Charge transfer with three strictly correlated electrons on 9 sites of a simple cubic lattice

A finite lattice model has three electrons, at most one per site. The sites are A (0,0,0), B (1,0,0), C (0,1,0), D (1,1,0), E (2,1,0), F (0,0,1), G (1,0,1), H (0,1,1), J (1,1,1). The Coulomb pair energy 60/r is rounded to w = 60, 42, 35, 30, 27, 24 at squared distances r² = 1, 2, 3, 4, 5, 6. For 0 ≤ x ≤ 0.5 the mean occupations are ρ = A 0.2, B 0.5 − x, C 0.3, D 1 − x, E 0.3, F 0.2, G 0.1 + x, H 0.1 + x, J 0.3. A plan is a mixture of configurations (lists of occupied sites) with these means, and V(x) is the least mean repulsion of any plan.

The pair energies are
   B  C  D  E  F  G  H  J
A 60 60 42 27 60 42 42 35
B    42 60 42 42 60 35 42
C       60 30 42 35 60 42
D          60 35 42 42 60
E             24 35 27 42
F                60 60 42
G                   42 60
H                      60

Lower bounds. For a potential u on the sites, let c be the least of repulsion minus summed u over the 84 configurations. Averaging over a plan gives V(x) ≥ c + Σ u_i ρ_i(x), a line of slope u_G + u_H − u_B − u_D. Each u below is optimal at the stated x, and a configuration that attains c is in brackets.
1. At x = 0, u = (10, 35, 25, 65, 17, 0, 10, 0, 25) has c = 129 − 92 = 37 (ADE) and Σuρ = 105.6 − 90x, so V ≥ 142.6 − 90x.
2. At x = 0.5, u = (22, 18, 26, 30, 0, 18, 22, 22, 30) has c = 126 − 74 = 52 (ADG) and Σuρ = 68.2 − 4x, so V ≥ 120.2 − 4x.
3. Lines 1 and 2 cross at x ≈ 0.26, where u = (3, 15, 14, 37, 0, 0, 4, 3, 15) has c = 126 − 44 = 82 (ADG) and Σuρ = 54.5 − 45x, so V ≥ 136.5 − 45x.
4. Lines 1 and 3 cross at x ≈ 0.14, where u = (6, 31, 17, 53, 16, 0, 17, 3, 28) has c = 126 − 76 = 50 (ADG) and Σuρ = 90 − 64x, so V ≥ 140 − 64x.
5. Lines 2 and 3 cross at x ≈ 0.40, where u = (3, 15, 10, 33, 0, 0, 4, 3, 15) has c = 126 − 40 = 86 (ADG) and Σuρ = 49.3 − 41x, so V ≥ 135.3 − 41x.
6. Lines 3 and 4 cross at x ≈ 0.18, where u = (3, 28, 14, 50, 13, 0, 17, 3, 28) has c = 126 − 70 = 56 (ADG) and Σuρ = 83.1 − 58x, so V ≥ 139.1 − 58x.
7. Lines 2 and 5 cross at x ≈ 0.41, where u = (19, 15, 26, 33, 0, 15, 19, 19, 30) has c = 126 − 71 = 55 (ADG) and Σuρ = 67.9 − 10x, so V ≥ 122.9 − 10x.

Upper bounds. At both ends, and wherever the highest line changes, a plan attains it:
x = 0: 0.2 BCD + 0.2 BDJ + 0.2 DEF + 0.1 ADE + 0.1 ADJ + 0.1 BDH + 0.1 CDG costs 0.2·162 + 0.2·162 + 0.2·119 + 0.1·129 + 0.1·137 + 0.1·137 + 0.1·137 = 142.6.
Lines 1 and 4, x = 2.6/26 = 0.1: 0.2 ADJ + 0.2 BDH + 0.2 CDG + 0.2 DEF + 0.1 BCE + 0.1 BDJ costs 0.2·137 + 0.2·137 + 0.2·137 + 0.2·119 + 0.1·114 + 0.1·162 = 133.6.
Lines 4 and 6, x = 0.9/6 = 0.15: 0.25 BDH + 0.2 ADJ + 0.2 DEF + 0.15 CDG + 0.1 CEG + 0.05 BCJ + 0.05 BDJ costs 0.25·137 + 0.2·137 + 0.2·119 + 0.15·137 + 0.1·100 + 0.05·126 + 0.05·162 = 130.4.
Lines 6 and 3, x = 2.6/13 = 0.2: 0.2 ADJ + 0.2 BDH + 0.2 DEF + 0.1 BCJ + 0.1 CDG + 0.1 CEG + 0.1 DGH costs 0.2·137 + 0.2·137 + 0.2·119 + 0.1·126 + 0.1·137 + 0.1·100 + 0.1·126 = 127.5.
Lines 3 and 5, x = 1.2/4 = 0.3: 0.3 DGH + 0.2 ADJ + 0.1 BCJ + 0.1 BDH + 0.1 CEF + 0.1 CEG + 0.1 DEF costs 0.3·126 + 0.2·137 + 0.1·126 + 0.1·137 + 0.1·96 + 0.1·100 + 0.1·119 = 123.
Lines 5 and 7, x = 12.4/31 = 0.4: 0.5 DGH + 0.2 CEF + 0.1 ADJ + 0.1 AEJ + 0.1 BCJ costs 0.5·126 + 0.2·96 + 0.1·137 + 0.1·104 + 0.1·126 = 118.9.
Lines 7 and 2, x = 2.7/6 = 0.45: 0.5 DGH + 0.15 AEJ + 0.1 CEF + 0.1 CFJ + 0.05 ADH + 0.05 BCJ + 0.05 CEG costs 0.5·126 + 0.15·104 + 0.1·96 + 0.1·126 + 0.05·126 + 0.05·126 + 0.05·100 = 118.4.
x = 0.5: 0.5 DGH + 0.2 CFJ + 0.1 AEH + 0.1 AEJ + 0.1 CEG costs 0.5·126 + 0.2·126 + 0.1·96 + 0.1·104 + 0.1·100 = 118.2.
Mixing neighbouring plans attains it in between, so V is exact throughout. Its greatest sag below its end-to-end chord is 5.34, and relative to that the largest gap was 105% with 2 lines, 17% with 3, 7.3% with 4 and 4.7% with 5 or 6.

At a kink two potentials are optimal, so their difference stops a combination of counts n from fluctuating:
x | slope | in every optimal plan
0.1 | −90 → −64 | 11n(G) + 7n(HJ) + 4n(F) + 3n(E) − 4n(C) − 8n(D) = −1, and also n(CFHJ) = 1
0.15 | −64 → −58 | n(FGHJ) = 1
0.2 | −58 → −45 | n(ACFH) = 1
0.3 | −45 → −41 | n(CD) = 1
0.4 | −41 → −10 | 16n(ACH) + 15n(FGJ) = 31
0.45 | −10 → −4 | 2n(D) + n(CEJ) = 2
For any bias b between −41 and −10, V(x) − bx is least at x = 0.4.